A ground-state mean from energy bounds: a compass model in a field on an open chain of three sites

Each site has a spin ½ with Pauli matrices X, Y, Z, and a string is a product of these. Enclose ⟨O⟩ in any ground state, for
  (a) H = −2X₁X₂ − 2Z₂Z₃ − Y₁ − 2Y₂ − Y₃
    O = Z₂Z₃
  (b) H = 4Z₁Z₂ + 4X₂X₃ − Y₁ − Y₂ − Y₃
    O = −Z₁Z₂
  (c) H = −Z₁Z₂ − X₂X₃ − 2Y₁ − Y₂ − 2Y₃
    O = X₂X₃
  (d) H = 2X₁X₂ + 2Z₂Z₃ − Y₁ − Y₂ − Y₃
    O = −X₁X₂

Bounds are rounded outwards (lower ones down, upper ones up). Percentages come from the rounded numbers as printed.

(a) For an upper bound, take the state (unnormalized, with Z = 1 on ↑):
  −2i|↑↑↑⟩ + |↑↑↓⟩ + 2|↑↓↑⟩ + 3i|↑↓↓⟩ + 3|↓↑↑⟩ + 2i|↓↑↓⟩ + i|↓↓↑⟩ − 2|↓↓↓⟩ on sites 1, 2 and 3, with ⟨Y₁⟩ = ⟨Y₃⟩ = 8/9, ⟨Y₂⟩ = 7/9, ⟨X₁X₂⟩ = ⟨Z₂Z₃⟩ = 4/9
This gives ⟨H⟩ = −2·(4/9) − 2·(4/9) − 8/9 − 2·(7/9) − 8/9 = −46/9 ≤ −5.1111.

If K = H + λO has ⟨K⟩ ≥ L in every state, then in a ground state λ⟨O⟩ is at least L minus the trial energy.

For λ = 1/2, K = −2X₁X₂ − (3/2)Z₂Z₃ − Y₁ − 2Y₂ − Y₃. On any set of mutually anticommuting strings P, Σ⟨P⟩² ≤ 1, because the operator Σ⟨P⟩P has the mean Σ⟨P⟩² and squares to that same number. These inequalities can be added with weights. The weighted sets
  2 × {X₁X₂, Y₁}
  5 × {X₁X₂, Z₂Z₃, Y₂}
  2 × {Z₂Z₃, Y₃}
add up to 7⟨X₁X₂⟩² + 7⟨Z₂Z₃⟩² + 2⟨Y₁⟩² + 5⟨Y₂⟩² + 2⟨Y₃⟩² ≤ 9. By Cauchy–Schwarz, with each squared coupling divided by its coefficient in that sum,
  ⟨K⟩² ≤ 9·(4/7 + (9/4)/7 + 1/2 + 4/5 + 1/2) = 3393/140,
so ⟨O⟩ ≥ (−√(3393/140) + 46/9)/(1/2) ≥ 0.376.

For λ = −1/2, K = −2X₁X₂ − (5/2)Z₂Z₃ − Y₁ − 2Y₂ − Y₃. The weighted sets
  2 × {X₁X₂, Y₁}
  5 × {X₁X₂, Z₂Z₃, Y₂}
  2 × {Z₂Z₃, Y₃}
add up to 7⟨X₁X₂⟩² + 7⟨Z₂Z₃⟩² + 2⟨Y₁⟩² + 5⟨Y₂⟩² + 2⟨Y₃⟩² ≤ 9. By Cauchy–Schwarz,
  ⟨K⟩² ≤ 9·(4/7 + (25/4)/7 + 1/2 + 4/5 + 1/2) = 4113/140,
so ⟨O⟩ ≤ (√(4113/140) − 46/9)/(1/2) ≤ 0.619.

Hence 0.376 ≤ ⟨O⟩ ≤ 0.619, which is 12% of [−1, 1]. Numerically (uncertified) ⟨O⟩ ≈ 0.485.

(b) For an upper bound, take the state:
  |↑↑↑⟩ + i|↑↓↑⟩ − 2|↑↓↓⟩ + 2i|↓↑↑⟩ − |↓↑↓⟩ − i|↓↓↓⟩ on sites 1, 2 and 3, with ⟨Y₁⟩ = ⟨Y₃⟩ = 2/3, ⟨Y₂⟩ = 1/3, ⟨Z₁Z₂⟩ = ⟨X₂X₃⟩ = −2/3
This gives ⟨H⟩ = 4·(−2/3) + 4·(−2/3) − 2/3 − 1/3 − 2/3 = −7.

For λ = 2, K = 2Z₁Z₂ + 4X₂X₃ − Y₁ − Y₂ − Y₃. The weighted sets
  2 × {Z₁Z₂, Y₁}
  5 × {Z₁Z₂, X₂X₃, Y₂}
  3 × {X₂X₃, Y₃}
add up to 7⟨Z₁Z₂⟩² + 8⟨X₂X₃⟩² + 2⟨Y₁⟩² + 5⟨Y₂⟩² + 3⟨Y₃⟩² ≤ 10. By Cauchy–Schwarz,
  ⟨K⟩² ≤ 10·(4/7 + 16/8 + 1/2 + 1/5 + 1/3) = 757/21,
so ⟨O⟩ ≥ (−√(757/21) + 7)/2 ≥ 0.498.

For λ = −3, K = 7Z₁Z₂ + 4X₂X₃ − Y₁ − Y₂ − Y₃. The weighted sets
  3 × {Z₁Z₂, Y₁}
  11 × {Z₁Z₂, X₂X₃, Y₂}
  2 × {X₂X₃, Y₃}
add up to 14⟨Z₁Z₂⟩² + 13⟨X₂X₃⟩² + 3⟨Y₁⟩² + 11⟨Y₂⟩² + 2⟨Y₃⟩² ≤ 16. By Cauchy–Schwarz,
  ⟨K⟩² ≤ 16·(49/14 + 16/13 + 1/3 + 1/11 + 1/2) = 38816/429,
so ⟨O⟩ ≤ (√(38816/429) − 7)/3 ≤ 0.838.

Hence 0.498 ≤ ⟨O⟩ ≤ 0.838, which is 17% of [−1, 1]. Numerically ⟨O⟩ ≈ 0.667.

(c) For an upper bound, take the state:
  −3i|↑↑↑⟩ + 4|↑↑↓⟩ + 3|↑↓↑⟩ + 2i|↑↓↓⟩ + 2|↓↑↑⟩ + 3i|↓↑↓⟩ + 4i|↓↓↑⟩ − 3|↓↓↓⟩ on sites 1, 2 and 3, with ⟨Y₁⟩ = ⟨Y₃⟩ = 18/19, ⟨Y₂⟩ = 17/19, ⟨Z₁Z₂⟩ = ⟨X₂X₃⟩ = 6/19
This gives ⟨H⟩ = −6/19 − 6/19 − 2·(18/19) − 17/19 − 2·(18/19) = −101/19 ≤ −5.3157.

For λ = 1/2, K = −Z₁Z₂ − (1/2)X₂X₃ − 2Y₁ − Y₂ − 2Y₃. The weighted sets
  2 × {Z₁Z₂, Y₁}
  1 × {Z₁Z₂, X₂X₃, Y₂}
  2 × {X₂X₃, Y₃}
add up to 3⟨Z₁Z₂⟩² + 3⟨X₂X₃⟩² + 2⟨Y₁⟩² + ⟨Y₂⟩² + 2⟨Y₃⟩² ≤ 5. By Cauchy–Schwarz,
  ⟨K⟩² ≤ 5·(1/3 + (1/4)/3 + 4/2 + 1 + 4/2) = 325/12,
so ⟨O⟩ ≥ (−√(325/12) + 5.3157)/(1/2) ≥ 0.223.

For λ = −1/2, K = −Z₁Z₂ − (3/2)X₂X₃ − 2Y₁ − Y₂ − 2Y₃. The weighted sets
  2 × {Z₁Z₂, Y₁}
  1 × {Z₁Z₂, X₂X₃, Y₂}
  2 × {X₂X₃, Y₃}
add up to 3⟨Z₁Z₂⟩² + 3⟨X₂X₃⟩² + 2⟨Y₁⟩² + ⟨Y₂⟩² + 2⟨Y₃⟩² ≤ 5. By Cauchy–Schwarz,
  ⟨K⟩² ≤ 5·(1/3 + (9/4)/3 + 4/2 + 1 + 4/2) = 365/12,
so ⟨O⟩ ≤ (√(365/12) − 5.3157)/(1/2) ≤ 0.399.

Hence 0.223 ≤ ⟨O⟩ ≤ 0.399, which is 8.8% of [−1, 1]. Numerically ⟨O⟩ ≈ 0.302.

(d) For an upper bound, take the state:
  4|↑↑↑⟩ + 7i|↑↑↓⟩ + 4i|↑↓↑⟩ − |↑↓↓⟩ + i|↓↑↑⟩ − 4|↓↑↓⟩ − 7|↓↓↑⟩ − 4i|↓↓↓⟩ on sites 1, 2 and 3, with ⟨Y₁⟩ = ⟨Y₃⟩ = 32/41, ⟨Y₂⟩ = 23/41, ⟨X₁X₂⟩ = ⟨Z₂Z₃⟩ = −24/41
This gives ⟨H⟩ = 2·(−24/41) + 2·(−24/41) − 32/41 − 23/41 − 32/41 = −183/41 ≤ −4.4634.

For λ = 1, K = X₁X₂ + 2Z₂Z₃ − Y₁ − Y₂ − Y₃. The weighted sets
  4 × {X₁X₂, Y₁}
  6 × {X₁X₂, Z₂Z₃, Y₂}
  5 × {Z₂Z₃, Y₃}
add up to 10⟨X₁X₂⟩² + 11⟨Z₂Z₃⟩² + 4⟨Y₁⟩² + 6⟨Y₂⟩² + 5⟨Y₃⟩² ≤ 15. By Cauchy–Schwarz,
  ⟨K⟩² ≤ 15·(1/10 + 4/11 + 1/4 + 1/6 + 1/5) = 713/44,
so ⟨O⟩ ≥ (−√(713/44) + 4.4634) ≥ 0.437.

For λ = −1, K = 3X₁X₂ + 2Z₂Z₃ − Y₁ − Y₂ − Y₃. The weighted sets
  4 × {X₁X₂, Y₁}
  7 × {X₁X₂, Z₂Z₃, Y₂}
  3 × {Z₂Z₃, Y₃}
add up to 11⟨X₁X₂⟩² + 10⟨Z₂Z₃⟩² + 4⟨Y₁⟩² + 7⟨Y₂⟩² + 3⟨Y₃⟩² ≤ 14. By Cauchy–Schwarz,
  ⟨K⟩² ≤ 14·(9/11 + 4/10 + 1/4 + 1/7 + 1/3) = 8983/330,
so ⟨O⟩ ≤ (√(8983/330) − 4.4634) ≤ 0.754.

Hence 0.437 ≤ ⟨O⟩ ≤ 0.754, which is 16% of [−1, 1]. Numerically ⟨O⟩ ≈ 0.577.